Two protons and three neutrons in the 0d5/2 shell with a delta force: bounds on the lowest I = 13/2, T = 1/2 level

Two protons and three neutrons occupy one j = 5/2 orbit, a finite basis of 12 states, as in the simplest model of ²¹Ne on a ¹⁶O core. In MeV,
H = −2 n₀ − 1.63 n₁ − 0.46 n₂ − 0.91 n₃ − 0.19 n₄ − 1.43 n₅,
where n_J counts the pairs of angular momentum J = 0, …, 5 (isospin 1 for even J, 0 for odd). The pair energies are those of an attractive contact force whose spin-triplet strength is 1.5 times its singlet strength, scaled and rounded. Bound E, the lowest of the two levels with total spin I = 13/2 and isospin T = 1/2.

Bounds are rounded outwards (lower ones down, upper ones up), and the certificate's collected terms down. Gaps and percentages come from the printed numbers.

⟨H⟩ depends only on the mean n_J ≥ 0, so minimizing it under any conditions that every state obeys bounds E from below. There are 5·4/2 = 10 pairs, so E ≥ 10·(−2) = −20. Written as a sum over pairs, T² fixes Y = n₀ + n₂ + n₄ at T(T + 1)/2 + 3·5·3/8 = 6. Likewise I² fixes X = 2 n₁ + 6 n₂ + 12 n₃ + 20 n₄ + 30 n₅ at I(I + 1) + 5·3·j(j + 1) = 195/4 + 525/4 = 180. These sum rules give −12.29, at n₀ = 3, n₄ = 3 and n₅ = 4.

The square of the rank-k multipole operator (k = 2, …, 5) can't be negative. Recoupled into pairs, it is G_k = 5 + 2 Σ R_k(J) n_J ≥ 0, with R_k(J) = −6(−1)^J{5/2 5/2 J; 5/2 5/2 k} (a 6j symbol). The isovector one (k ≥ 1) is G′_k = 15 + 2 (Σ_(J even) − 3 Σ_(J odd)) R_k(J) n_J ≥ 0. The SO(5) quasi-spin Casimir gives n₀ = [(5 − v)(13 − v)/4 + t(t + 1) − 3/4]/6 at seniority v and reduced isospin t. State counting allows (v, t) = (3, 1/2) and (5, 1/2), with n₀ = 5/6 and 0, so n₀ ≤ 5/6.

Of these 10 inequalities the minimum violates four. Each step imposes the violated one that raises the bound most. Bounds come from the unrounded minima.
1. Imposing n₀ ≤ 5/6 gives E ≥ −9.21, at n₀ = 5/6, n₂ = 65/21, n₄ = 29/14 and n₅ = 4. In its place, G′₁ (which was −7.3) would give −10.97, G₃ (which was −2.8) would give −11.19 and G₅ (which was −1.1) would give −11.66.
2. G′₁ = 15 − (70 n₀ − 186 n₁ + 46 n₂ − 66 n₃ − 10 n₄ + 150 n₅)/35 is −51/7 there. Imposing G′₁ ≥ 0 gives E ≥ −9.02, at n₀ = 5/6, n₁ ≈ 0.569, n₂ ≈ 1.96, n₄ ≈ 3.21 and n₅ ≈ 3.43.
Now all 10 hold. For a certificate, subtract the conditions with rounded multipliers, collect terms, and give all 10 pairs the lowest coefficient:
H ≥ H − 1.424 (5/6 − n₀) − 0.02656 G′₁ − 1.281 (Y − 6) − 0.01625 (X − 180)
≥ 9.0259 − 1.8039 n₀ − 1.8037 n₁ − 1.8036 n₂ − 1.1551 n₃ − 1.8036 n₄ − 1.8037 n₅
≥ 9.0259 − 10·1.8039 ≥ −9.02.
Leaving out one group at a time, the linear program falls to −10.02 without seniority and to −9.21 without the G′_k, and can spare the even-rank G_k or the odd-rank G_k.

Trial states in this sector bound E from above. One of greatest G₂, with n_J ≈ 0.68, 0.42, 1.58, 0.69, 3.73, 2.89, gives E ≤ −8.24. The best I = 13/2, T = 1/2 vector in 5 determinants (6 ms), with n_J ≈ 0.80, 0.37, 1.37, 0.81, 3.83, 2.82, gives E ≤ −8.32. The best vector's excess of 0.70 MeV over −9.02 comes from the certificate's terms (multiplier times value in the unrounded state), led by 0.6488·0.808 for n₃ (75%), 0.02656·4.08 for G′₁ (15%) and 1.424·0.0382 for (5/6 − n₀) (8%). The other 2% is rounding and smaller terms.

For O of the form a†a†a† (T1) or a†a†a (T2), the three-body terms of O†O + OO† ≥ 0 cancel, which leaves 25 matrix conditions on the n_J, of size ≤ 6. Step 2 violates seven, above all T2 at rank 3/2 and isospin 3/2. That one implies 27 n₀ + 97 n₁ + 18 n₂ + 132 n₃ + 57 n₄ − 121 n₅ ≥ 0, where step 2 has −119, and this cut alone gives −8.88. With all 25, a minimum (uncertified) has n_J ≈ 0.83, 0.50, 1.49, 0.48, 3.68, 3.03.
conditions | E ≥ | gap | time
sum rules | −12.29 | 219% | <1 ms
linear program | −9.02 | 39% | 1 ms
+ T1 | −8.85 | 29% | 20 ms
+ T2 | −8.63 | 17% | 30 ms
Gaps to the upper bound are shares of the 1.81 MeV spread of the pair energies. So −8.63 ≤ E ≤ −8.32 MeV, with the lower bound from the T2 row, whose own certificate isn't printed.

For 5 nucleons and I = 13/2, each isospin has its own value of Y, and so its own two lower bounds and upper bound:
T | levels | linear program | + T1, T2 | E ≤
1/2 | 2 | −9.02 | −8.63 | −8.32
3/2 | 1 | −6.35 | −6.10 | −5.74
This proves that T = 1/2 lies lowest, by at least 2.22 MeV.